Rydberg blockade on a 26-site patch of the triangular lattice, at detuning Δ = 6

26 atoms sit on a triangular grid of spacing 1 (dots are empty):
 .   .   1   .   .   .   .
   2   3   4   5   .   .
 .   6   7   8   9   .  10
  11  12  13  14  15  16
17   .  18  19  20  21   .
   .   .  22  23  24  25
 .   .   .   .  26   .   .
A radius of 1.9 blockades 96 pairs. No such pair may be doubly excited. In units of half the Rabi frequency, H = −Σ σˣᵢ − Δk on the allowed configurations, where k counts excited atoms and Δ = 6. Bound the lowest energy E₀.

Bounds, including those on Hψ/ψ, ⟨k⟩ and the cliques' levels, are rounded outwards (lower ones down, upper ones up). Widths come from the printed bounds.

Keeping the blockade only inside the cliques {1,2,3}, {4,6,7,13}, {5,8,9,14}, {10}, {11,12,17}, {15,16,21}, {18,19,22,23}, {20,24,25,26} enlarges the space, which can only lower the energy. Each clique is then a superatom whose drive grows as √size, with lowest level −(6 + √(36 + 4×4))/2 > −6.606, −(6 + √(36 + 4×3))/2 > −6.465 and −(6 + √(36 + 4×1))/2 > −6.163, so E₀ ≥ −4×6.606 − 3×6.465 − 6.163 = −51.982.

Off-diagonal elements are ≤ 0, so E₀ ≥ min Hψ/ψ for any ψ > 0 (Barta). The N(k) configurations with k excitations leave at most F(k) atoms free to be excited. Take ψ = 1.95ᵏ. Then Hψ/ψ (last column) is lowest for an excited set that leaves the most free:
k | N | such a set | its free atoms | F | −k/1.95 − 6k − 1.95F ≥
0 | 1 | {} | {1…26} | 26 | −50.7
1 | 26 | {10} | {1…9,11,12,13,14,17…26} | 23 | −51.37
2 | 229 | {10,17} | {1…9,13,14,18…26} | 20 | −52.03
3 | 874 | {1,6,17} | {8,9,10,14,15,16,18…26} | 15 | −48.79
4 | 1579 | {1,6,10,17} | {8,9,14,18…26} | 12 | −49.46
5 | 1366 | {1,6,8,10,17} | {18,20…26} | 8 | −48.17
6 | 531 | {1,6,8,10,17,18} | {20,21,24,25,26} | 5 | −48.83
7 | 74 | {1,6,9,10,17,21,26} | {18,19} | 2 | −49.49
8 | 3 | {1,6,8,10,17,18,21,26} | {} | 0 | −52.11
So this ψ gives E₀ ≥ −52.11. From above, ψ = 18ᵏ weights the rows by N×324ᵏ, mostly k = 7 (7.1%) and k = 8 (92.8%). The unrounded weights give ⟨k⟩ ≥ 7.926, so E₀ ≤ −(6 + 2/18)⟨k⟩ ≤ −48.43.

Now let ψ be any function of k. Barta gives E₀ ≥ −50.74 if every ratio r(k) = ψ(k+1)/ψ(k) has F(k)r(k) ≤ 50.74 − 6k − k/r(k−1). Rounding each down:
  r(0) = 50.74/26 → 1.951
  r(1) = (50.74 − 6 − 1/1.951)/23 → 1.922
  r(2) = (50.74 − 12 − 2/1.922)/20 → 1.884
  r(3) = (50.74 − 18 − 3/1.884)/15 → 2.076
  r(4) = (50.74 − 24 − 4/2.076)/12 → 2.067
  r(5) = (50.74 − 30 − 5/2.067)/8 → 2.29
  r(6) = (50.74 − 36 − 6/2.29)/5 → 2.423
  r(7) = (50.74 − 42 − 7/2.423)/2 → 2.925
and finally 50.74 − 48 − 8/2.925 ≈ 0.0050 ≥ 0. This is a tridiagonal eigenproblem with squared off-diagonals (k+1)F(k) = 26, 46, 60, 60, 60, 48, 35, 16. Rayleigh's upper bound replaces F(k) by its mean (k+1)N(k+1)/N(k), giving 26, 2²×229/26 ≈ 35.2, 3²×874/229 ≈ 34.3, 4²×1579/874 ≈ 28.9, 5²×1366/1579 ≈ 21.6, 6²×531/1366 ≈ 14.0, 7²×74/531 ≈ 6.83, 8²×3/74 ≈ 2.59.

Or each excited atom brings its own factor:
atoms | neighbours | factor | true occupation ≈
10, 17 | 10: {15,16} | 4.43 | 0.97
1, 26 | 1: {2,3,4,5,7} | 4.21 | 0.97
2, 25 | 2: {1,3,6,7,11} | 0.86 | <0.0001
5, 22 | 5: {1,4,7,8,9,14} | 0.86 | <0.0001
11, 16 | 11: {2,6,7,12,17,18} | 0.9 | <0.0001
3, 24 | 3: {1,2,4,6,7,8,12} | 0.86 | <0.0001
6, 21 | 6: {2,3,4,7,11,12,13} | 4.21 | 0.97
4, 23 | 4: {1,3,5…9,13} | 0.86 | <0.0001
9, 18 | 9: {4,5,8,13,14,15,16,20} | 2.98 | 0.72
12, 15 | 12: {3,6,7,8,11,13,17,18,19} | 0.9 | <0.0001
8, 19 | 8: {3,4,5,7,9,12,13,14,15,19} | 2.98 | 0.24
13, 14 | 13: {4,6,7,8,9,12,14,18,19,20,22} | 0.86 | <0.0001
7, 20 | 7: {1…6,8,11,12,13,14,18} | 0.15 | <0.0001
Of the 4683 configurations, none is worse than the first of these three:
  {1,6,8,10,17,18,20} excited, none free: −42 − 2/4.21 − 2/2.98 − 2/4.43 − 1/0.15 ≥ −50.265
  none excited, all free: −4×4.21 − 10×0.86 − 2×0.15 − 4×2.98 − 2×4.43 − 4×0.9 ≥ −50.120
  {10} excited, {1…9,11,12,13,14,17…26} free: −6 − 1/4.43 − 4×4.21 − 10×0.86 − 2×0.15 − 4×2.98 − 2×0.9 − 4.43 ≥ −50.116
So E₀ ≥ −50.265, against −52.11 with one factor.

Barta's and Rayleigh's bounds, each optimized separately, with parameters counted after symmetry and widths relative to the 1.519038 that driving provably gains below −48:
  ψ(k), from the two tridiagonal eigenvalues (8 parameters): [−50.7363, −48.4430], 151%
  a factor per excited atom (13 parameters, 0.1 s): [−50.0729, −49.5017], 38%
  × a function of k (20 parameters): [−49.6457, −49.5018], 9.5%
  × a factor per free atom (32 parameters, 1 s): [−49.5245, −49.5184], 0.40%
  × pair factors at distance 2 in the blockade graph (98 parameters, 9 s): [−49.519108, −49.519038], 0.0046%
  eigenvector (all 4683 configurations): [−49.519039, −49.519038]

Eigenvectors also give E₀ ≥ −47.5809 at Δ = 5.75 and −51.4618 at 6.25. By concavity in Δ, the ground state's ⟨k⟩ lies between 4(49.519038 − 47.5809) = 7.752552 and 4(51.4618 − 49.519038) = 7.771048. So a measurement finds one of the 3 maximum independent sets with probability ≥ ⟨k⟩ − 7 ≥ 0.752552 (numerically 0.79).